Lower bounds from smaller clusters, for p p K⁻ μ⁻

Four point charges move in continuous three-dimensional space, with H = Σ pᵢ²/2mᵢ + Σᵢ<ⱼ qᵢqⱼ/rᵢⱼ and ħ = 1. Particles 1 to 4 are p, p, K⁻, μ⁻, with charges +1, +1, −1, −1 and masses 8.88, 8.88, 4.672, 1 in muon masses, so that energies are in muonic hartree. Only Coulomb forces act, and nothing decays. E is the bottom of the spectrum, at zero total momentum, with identical particles symmetric in space. Labels such as 13 name groups of particles. Bound E by splitting H.

Bounds are rounded outwards (lower ones down, upper ones up). Gaps, and percentages of them, come from the printed numbers.

If H is split into pieces, E is at least the sum of their ground energies. An attraction −g/r with kinetic energy νk²/2, where the momentum k is conjugate to the separation, has the ground energy −g²/(2ν). An isolated pair has ν = 1/mᵢ + 1/mⱼ:
attracting pairs | g | ν | energy alone
13, 23 | 1 | 1/8.88 + 1/4.672 | −1.531
14, 24 | 1 | 1/8.88 + 1 | −0.4494

Drop the repulsions (12, 34) and divide each particle's kinetic energy equally among its attractions. Rounded down, the pairs get ν₁₃ = ν₂₃ = 0.1633; ν₁₄ = ν₂₄ = 0.5563, so E ≥ −½[2 × 1/0.1633 + 2 × 1/0.5563] ≥ −7.9213. Better, particle 1 gives all to 13; 2 gives all to 23; 3 gives 0.5 to 13 and 0.5 to 23; 4 gives 0.5 to 14 and 0.5 to 24. Then ν₁₃ = ν₂₃ = 0.2196; ν₁₄ = ν₂₄ = 0.5, and E ≥ −½[2 × 1/0.2196 + 2 × 1/0.5] ≥ −6.5538.

At zero total momentum p₁ can be eliminated, and any combination Σcₙpₙ with cⱼ − cᵢ = 1 (and c₁ = 0) is conjugate to the separation of i and j. A semidefinite program picks
k₁₃ = 0.607p₂ + p₃ + 0.393p₄, ν₁₃ = 0.278
k₁₄ = 0.13p₂ + 0.084p₃ + p₄, ν₁₄ = 0.601
k₂₃ = −0.607p₂ + 0.393p₃ − 0.214p₄, ν₂₃ = 0.278
k₂₄ = −0.13p₂ − 0.046p₃ + 0.87p₄, ν₂₄ = 0.601
To three decimals, Σνk² is 0.225p₂² + 0.326p₃² + 1.112p₄² + 0.225p₂·p₃ + 0.225p₂·p₄ + 0.225p₃·p₄, and twice the kinetic energy is 0.225p₂² + 0.327p₃² + 1.113p₄² + 0.225p₂·p₃ + 0.225p₂·p₄ + 0.225p₃·p₄. Unrounded, the latter minus the former is positive semidefinite. So E ≥ −½[2 × 1/0.278 + 2 × 1/0.601] ≥ −5.2611.

A triple can also keep part of a repulsion. Each takes a positive part of the kinetic form, which fixes its three ν (rounded here, with their shares of the isolated values; the rest of each is spent in triples that lack that pair). Its energy is at least inf (hφ)/φ for its Hamiltonian h and any φ > 0 (Barta). Here log φ is a polynomial of 255 terms in compactified distances, and Bernstein expansions verify the infimum. With optimized shares:
134 (and likewise 234): potential −0.29/r₁₃ − 0.6/r₁₄ + 0.5/r₃₄, with ν₁₃ = 0.1020 (31%), ν₁₄ = 0.4017 (36%), ν₃₄ = 0.1670 (14%). Its pair 14 alone would have −0.4481, and the triple is above −0.45083.
123: potential −0.71/r₁₃ − 0.71/r₂₃ + 0.82/r₁₂, with ν₁₃ = 0.2231 (68%), ν₂₃ = 0.2231 (68%), ν₁₂ = 0.0300 (13%). Its pair 13 alone would have −1.130, and the triple is above −1.13973.
124: potential −0.4/r₁₄ − 0.4/r₂₄ + 0.18/r₁₂, with ν₁₄ = 0.5474 (49%), ν₂₄ = 0.5474 (49%), ν₁₂ < 0.0001. Its pair 14 alone would have −0.1461, and the triple is above −0.29356.
So E ≥ −2 × 0.45083 − 1.13973 − 0.29356 ≥ −2.3350.

Alternatively, keep all six forces. At each distance R of its nuclei, a hydrogen molecule's electrons lie above the clamped curve W(R), which includes 1/R and is bounded below separately. Let −ε(s) be the resulting lower bound on the nuclear motion sk²/2 + W, so that ε(0) = 1.1746. Let 3 and 4 play the molecule's electrons, with an inverse mass of at least a = 0.214, and keep only the relative motion of 1 and 2, whose inverse masses, rounded down, add up to ν = 0.2252. Scaling gives s = ν/a ≥ 1, and E ≥ −ε/a = −1.0118/0.214 ≥ −4.7281. Better, give a share θ of the whole potential to this molecule, with a = 0.214, and the rest to a second, of opposite charges, in which 1 and 2 play the electrons, with inverse mass b = 0.1083. What is left lets the nuclei vibrate with s = (0.2252 − 2b)/a ≥ 0.04 and (1.214 − 2a)/b ≥ 7.2. So E ≥ −1.1181θ²/a − 1.0118(1 − θ)²/b, whose maximum, near θ = 0.641, is at least −3.3509. The value ε = 1.0118 isn't set by the well, but is all that is proved about W beyond R = 170.

From above, 200 correlated Gaussians give E ≤ −2.0741, in ball arithmetic. Relative to that energy:
pieces | E ≥ | gap | seconds
pairs, equal shares | −7.9213 | 282% | –
pairs, tuned shares | −6.5538 | 216% | –
pairs, mixed momenta | −5.2611 | 154% | 0.05
triples | −2.3350 | 13% | 82
one hydrogen molecule | −4.7281 | 128% | –
two hydrogen molecules | −3.3509 | 62% | –
Thus −2.3350 ≤ E ≤ −2.0741, from the row for triples. Triples close 92% of the gap that pairs leave.

The rest is uncertified. The triples' own trial energies add up to −2.3113, so up to about 9.1% of their gap comes from bounding them, and the rest from the splitting. With the repulsions dropped, the best triples would give about −5.11. In the Gaussian state the repulsion is 1.06 (12) and 0.696 (34), or 55% of the pairs' gap of 3.1870. Each triple's mean in that state exceeds its bound. The last column is the loss, relative to |E|, of the best splitting without that triple and its copies.
triple | mean | excess, over all copies | loss without it
134 (×2) | −0.37260 | 0.15646 | 36%
123 | −1.10079 | 0.03894 | 64%
124 | −0.22816 | 0.06540 | 7.5%

The relaxations' optimal ⟨1/r⟩, beside the Gaussian state's:
pairs | coupling | pairs' optimum | triples' optimum | Gaussians
12 | +1 | dropped | 0.69 | 1.06
13, 23 | −1 | 3.60 | 2.0 | 2.15
14, 24 | −1 | 1.66 | 0.87 | 0.806
34 | +1 | dropped | 0.40 | 0.696